Sharing out the kinetic energy in HeH₅⁶⁺ as a square umbrella

Nucleus 1 (charge 2) is at (0,0,0); nuclei 2–5 (charge 1) are at height z = −1, 1.4 from the z axis, at azimuths 0°, 90°, 180° and 270°; nucleus 6 (charge 1) is at (0,0,1.6). They are held fixed. An electron in ℝ³, at distances r₁, …, r₆ from them, has H = −½Δ − 2/r₁ − 1/r₂ − … − 1/r₆ in atomic units. How well do fragments of fewer than 6 nuclei bound its ground energy E from below?

Bounds are rounded outwards (lower ones down, upper ones up). Gaps, and the percentages of them closed, come from the printed bounds.

The point group C₄v makes the sites within {2–5} equivalent. The distances are
site | to 1 | to 2 | to 3 | to 4 | to 5 | to 6
1 | 0 | 1.72 | 1.72 | 1.72 | 1.72 | 1.6
2 | 1.72 | 0 | 1.98 | 2.8 | 1.98 | 2.95
6 | 1.6 | 2.95 | 2.95 | 2.95 | 2.95 | 0

If H is an average of Hamiltonians with charges on fewer sites, E is at least the average of their ground energies, since H's ground state is a trial state for each of these fragments. If each fragment's weight is shared among its images under C₄v, it's enough to match the total charges 2 on {1}, 4 on {2–5} and 1 on {6}. Single atoms do best with charge 7 each and the weights 2/7, 4/7 and 1/7, which gives E ≥ −24.5. For more sites, a search with linear programs picks weights, and charges in steps of 0.5. Pairs are certified in spheroidal coordinates, larger fragments by Birman–Schwinger.

With nearest-neighbour pairs:
−½Δ − 2.5/r₁ − 5/r₂ (sites 1.72 apart) ≥ −13.96, weight 4/5
−½Δ − 5/r₆ ≥ −12.5, weight 1/5
The charges add up: (4/5)(2.5) = 2 on {1}; (4/5)(5) = 4 on {2–5}; (1/5)(5) = 1 on {6}. So E ≥ −(4/5)(13.96) − (1/5)(12.5) ≥ −13.67.

With all pairs:
−½Δ − 3.5/r₁ − 3.5/r₂ (sites 1.72 apart) ≥ −8.31, weight 4/7
−½Δ − 3.5/r₂ − 3.5/r₄ (sites 2.8 apart) ≥ −7.39, weight 1/7
−½Δ − 3.5/r₂ − 3.5/r₆ (sites 2.95 apart) ≥ −7.32, weight 2/7
The charges add up: (4/7)(3.5) = 2 on {1}; (4/7)(3.5) + (1/7)(7) + (2/7)(3.5) = 4 on {2–5}; (2/7)(3.5) = 1 on {6}. So E ≥ −(4/7)(8.31) − (1/7)(7.39) − (2/7)(7.32) ≥ −7.90.

With triples:
−½Δ − 2/r₁ − 2/r₂ − 2/r₄ (sites 1.72, 1.72, 2.8 apart) ≥ −4.51, weight 3/26
−½Δ − 2.5/r₁ − 2.5/r₂ − 2.5/r₄ ≥ −6.19, weight 6/13
−½Δ − 2/r₁ − 2.5/r₂ − 2.5/r₆ (sites 1.72, 1.6, 2.95 apart) ≥ −5.49, weight 4/13
−½Δ − 2/r₂ − 2/r₄ − 2/r₆ (sites 2.8, 2.95, 2.95 apart) ≥ −3.53, weight 3/26
The charges add up: (3/26)(2) + (6/13)(2.5) + (4/13)(2) = 2 on {1}; (3/26)(4) + (6/13)(5) + (4/13)(2.5) + (3/26)(4) = 4 on {2–5}; (4/13)(2.5) + (3/26)(2) = 1 on {6}. So E ≥ −(3/26)(4.51) − (6/13)(6.19) − (4/13)(5.49) − (3/26)(3.53) ≥ −5.48.

With quadruples:
−½Δ − 2/r₁ − 1.5/r₂ − 1/r₃ − 1.5/r₄ (sites 1.72, 1.72, 1.72, 1.98, 2.8, 1.98 apart) ≥ −4.44, weight 1/3
−½Δ − 2/r₁ − 2/r₂ − 2/r₄ − 1.5/r₆ (sites 1.72, 1.72, 1.6, 2.8, 2.95, 2.95 apart) ≥ −5.34, weight 2/3
The charges add up: (1/3)(2) + (2/3)(2) = 2 on {1}; (1/3)(4) + (2/3)(4) = 4 on {2–5}; (2/3)(1.5) = 1 on {6}. So E ≥ −(1/3)(4.44) − (2/3)(5.34) ≥ −5.04.

All 6 nuclei together, with 15 Sturmian shells each, give −4.975 ≤ E ≤ −4.959 in 1.8 s. Gaps are measured from −4.959.
fragments | site sets tried | lower | gap/(−E) | previous gap closed | added time
atoms | 3 | −24.5 | 394% | – | –
nearest-neighbour pairs | 2 | −13.67 | 176% | 55% | 0.2 s
all pairs | 5 | −7.90 | 59% | 66% | 0.1 s
triples | 6 | −5.48 | 11% | 82% | 12 s
quadruples | 5 | −5.04 | 1.6% | 84% | 13 s
About 17% of the last gap is slack in the fragments' own floors, judging by uncertified energies.

By weight, the chosen pairs are 2.23 apart, against 2.25 over all 15 pairs. Searching again without one pair and its equivalents takes −7.90 to −9.35 for {1,2}, −7.98 for {2,4} and −7.98 for {2,6}. The pair bound lets each fragment choose its own state, with these uncertified moments:
state | ⟨−½Δ⟩ | ⟨1/r⟩ at 1 | ⟨1/r⟩ at 2–5 | ⟨1/r⟩ at 6
{1,2}, charges 3.5, 3.5 | 5.62 | 1.99 | 1.99 | –
{2,4}, charges 3.5, 3.5 | 6.08 | – | 1.92 | –
{2,6}, charges 3.5, 3.5 | 6.09 | – | 1.92 | 1.92
all 6 | 2.0 | 1.98 | 0.602 | 0.594
On average they pay 5.82 of kinetic energy for 13.7 of attraction, where the real state pays 2.0 for 7.0.

The nuclei repel by at least 9.989, so the −7.90 from all pairs, unlike the atoms' bound, puts this geometry above −2, the energy of He⁺ and 5 distant bare nuclei.